A particle in a polyiamond of 40 triangles

·· ·· ·· ·· ▲A ▼B ▲C ·· ·· ·· ▲D ▼E ··
·· ·· ·· ▲F ▼G ▲H ▼I ▲J ▼K ▲L ▼M ▲N ▼O
·· ·· ▲P ▼Q ▲R ▼S ▲T ▼U ▲V ▼W ▲X ▼Y ··
▼Z ▲a ▼b ▲c ▼d ▲e ▼f ▲g ▼h ▲i ▼j ·· ··
·· ▼k ·· ▼l ·· ▼m ·· ▼n ·· ·· ·· ·· ··

These equilateral triangles of side 1 are joined along their common edges. Bound the lowest eigenvalue λ₁ of the continuum −∇² with hard walls. How much must be known about the higher levels?

Bounds are rounded outwards (lower ones down, upper ones up), and the tabulated levels μ are rounded down and Ritz values up. Gaps come from the printed bounds.

The area is 10√3, so Faber–Krahn gives λ₁ ≥ 1.048. Along the three lattice directions, chord lengths ℓ are at most (6, 5, 4) in g and h; (5, 5, 4) in G and V; (6, 4, 4) in f. Each chord costs at least π²/ℓ², |∇ψ|² is 2/3 of the three squared derivatives' sum, and no triangle, listed or not, has a smaller Σ1/ℓ² than the first, so λ₁ ≥ (2π²/3)(1/36 + 1/25 + 1/16) ≥ 0.8571.

Crouzeix–Raviart functions are linear on each triangle and match only at edge midpoints. Their lowest level μ obeys μu = 16u − 4s, where s sums u over the other edges of an edge's two triangles. By Collatz–Wielandt, the largest s/u for any positive u on the 48 inner edges bounds μ from below:

edge | u | s | s/u ≤
AB | 12 | 28 + 15 = 43 | 3.584
AG | 28 | 12 + 33 + 58 = 103 | 3.679
BC | 15 | 12 + 40 = 52 | 3.467
CI | 40 | 15 + 67 + 65 = 147 | 3.675
DE | 5 | 17 | 3.400
DM | 17 | 5 + 35 + 21 = 61 | 3.589
FG | 33 | 28 + 34 + 58 = 120 | 3.637
FQ | 34 | 33 + 32 + 60 = 125 | 3.677
GH | 58 | 28 + 33 + 67 + 83 = 211 | 3.638
HI | 67 | 40 + 58 + 83 + 65 = 246 | 3.672
HS | 83 | 58 + 67 + 84 + 96 = 305 | 3.675
IJ | 65 | 40 + 67 + 50 + 81 = 238 | 3.662
JK | 50 | 65 + 81 + 37 = 183 | 3.660
JU | 81 | 65 + 50 + 96 + 86 = 297 | 3.667
KL | 37 | 50 + 35 + 51 = 136 | 3.676
LM | 35 | 17 + 37 + 51 + 21 = 126 | 3.600
LW | 51 | 37 + 35 + 69 + 46 = 187 | 3.667
MN | 21 | 17 + 35 + 10 + 15 = 77 | 3.667
NO | 10 | 21 + 15 = 36 | 3.600
NY | 15 | 21 + 10 + 24 = 55 | 3.667
PQ | 32 | 34 + 23 + 60 = 117 | 3.657
Pb | 23 | 32 + 20 + 32 = 84 | 3.653
QR | 60 | 34 + 32 + 84 + 70 = 220 | 3.667
RS | 84 | 83 + 60 + 70 + 96 = 309 | 3.679
Rd | 70 | 60 + 84 + 51 + 62 = 257 | 3.672
ST | 96 | 83 + 84 + 96 + 90 = 353 | 3.678
TU | 96 | 81 + 96 + 90 + 86 = 353 | 3.678
Tf | 90 | 96 + 96 + 70 + 69 = 331 | 3.678
UV | 86 | 81 + 96 + 69 + 69 = 315 | 3.663
VW | 69 | 51 + 86 + 69 + 46 = 252 | 3.653
Vh | 69 | 86 + 69 + 58 + 40 = 253 | 3.667
WX | 46 | 51 + 69 + 24 + 24 = 168 | 3.653
XY | 24 | 15 + 46 + 24 = 85 | 3.542
Xj | 24 | 46 + 24 + 18 = 88 | 3.667
Za | 8 | 20 + 8 = 28 | 3.500
ab | 20 | 23 + 8 + 8 + 32 = 71 | 3.550
ak | 8 | 8 + 20 = 28 | 3.500
bc | 32 | 23 + 20 + 51 + 23 = 117 | 3.657
cd | 51 | 70 + 32 + 23 + 62 = 187 | 3.667
cl | 23 | 32 + 51 = 83 | 3.609
de | 62 | 70 + 51 + 70 + 36 = 227 | 3.662
ef | 70 | 90 + 62 + 36 + 69 = 257 | 3.672
em | 36 | 62 + 70 = 132 | 3.667
fg | 69 | 90 + 70 + 58 + 35 = 253 | 3.667
gh | 58 | 69 + 69 + 35 + 40 = 213 | 3.673
gn | 35 | 69 + 58 = 127 | 3.629
hi | 40 | 69 + 58 + 18 = 145 | 3.625
ij | 18 | 24 + 40 = 64 | 3.556

So μ ≥ 16 − 4×103/28 = 9/7, from AG and RS. Liu's bound 1/λ₁ ≤ 1/μ + (0.1893h)² allows for what such functions miss on triangles of side h. With h = 1 it gives λ₁ ≥ 1.229. From above, take a continuous piecewise linear ψ with these values on the lattice with h = 1/2, where dots lie on the wall:

                     ·   ·   ·               ·   ·   ·
                   ·   3   3   ·           ·   0   ·
                 ·   5   7   6   ·   ·   ·   1   ·   ·   ·
               ·   6  11  12  11   8   6   5   3   1   ·
             ·   6  12  15  16  15  12   9   6   2   ·
           ·   5  10  15  17  17  15  12   8   4   ·
 ·   ·   ·   3   7  11  14  15  14  12   8   4   ·
   ·   0   1   4   6   8   9   9   8   6   3   ·
     ·   0   ·   2   ·   3   ·   3   ·   ·   ·
       ·   ·   ·   ·   ·   ·   ·   ·
         ·       ·       ·       ·

With Σψ² = 4644 and Σψψ′ = 12526 over neighbouring pairs, λ₁ ≤ 32(13932 − 12526)/(13932 + 12526) ≤ 1.701. On finer meshes, the same two methods give:

h | edges | μ | lower | upper | gap/upper | time
1/2 | 216 | 1.4848 | 1.465 | 1.689 | 13% | 20 ms
1/4 | 912 | 1.5387 | 1.533 | 1.614 | 5.0% | 30 ms
1/8 | 3744 | 1.559 | 1.557 | 1.588 | 2.0% | 90 ms
1/16 | 15168 | 1.567 | 1.566 | 1.579 | 0.82% | 1.3 s (also bounding λ₂ to λ₅)

The finest mesh also proves λ₂ ≥ ρ = 2.89. For a normalized trial state u of energy Λ < ρ and a field σ with div σ = −Λu, let η² = ∫|σ − ∇u|². Lehmann–Goerisch gives 1/λ₁ ≤ 1/Λ + ρη²/(Λ²(ρ − Λ)).

degree | triangles | η² | lower | upper Λ | gap/upper | time
2 | 160 | 0.021 | 1.542 | 1.588 | 2.9% | 20 ms
4 | 160 | 0.0052 | 1.564 | 1.576 | 0.76% | 40 ms
2 | 320, graded | 0.00293 | 1.5687 | 1.5752 | 0.41% | 30 ms
4 | 480, graded | 2.5×10⁻⁵ | 1.572573 | 1.572628 | 0.0035% | 0.1 s

Keep degree 4 without grading, whose lowest Ritz values are 1.5759, 2.906, 4.437 and 4.794. With n states, ρ must bound level n + 1 and exceed the n-th of these.

n | source of ρ | ρ | λ₁ ≥ | gap/1.5759
1 | two equal discs (Krahn–Szegő) | 2.09 | 1.554 | 1.4%
1 | h = 1/2 | 2.71 | 1.563 | 0.82%
1 | h = 1/4 | 2.84 | 1.564 | 0.76%
1 | h = 1/16 | 2.89 | 1.564 | 0.76%
2 | h = 1/16 | 4.40 | 1.5677 | 0.52%
4 | h = 1/16 | 6.75 | 1.5690 | 0.44%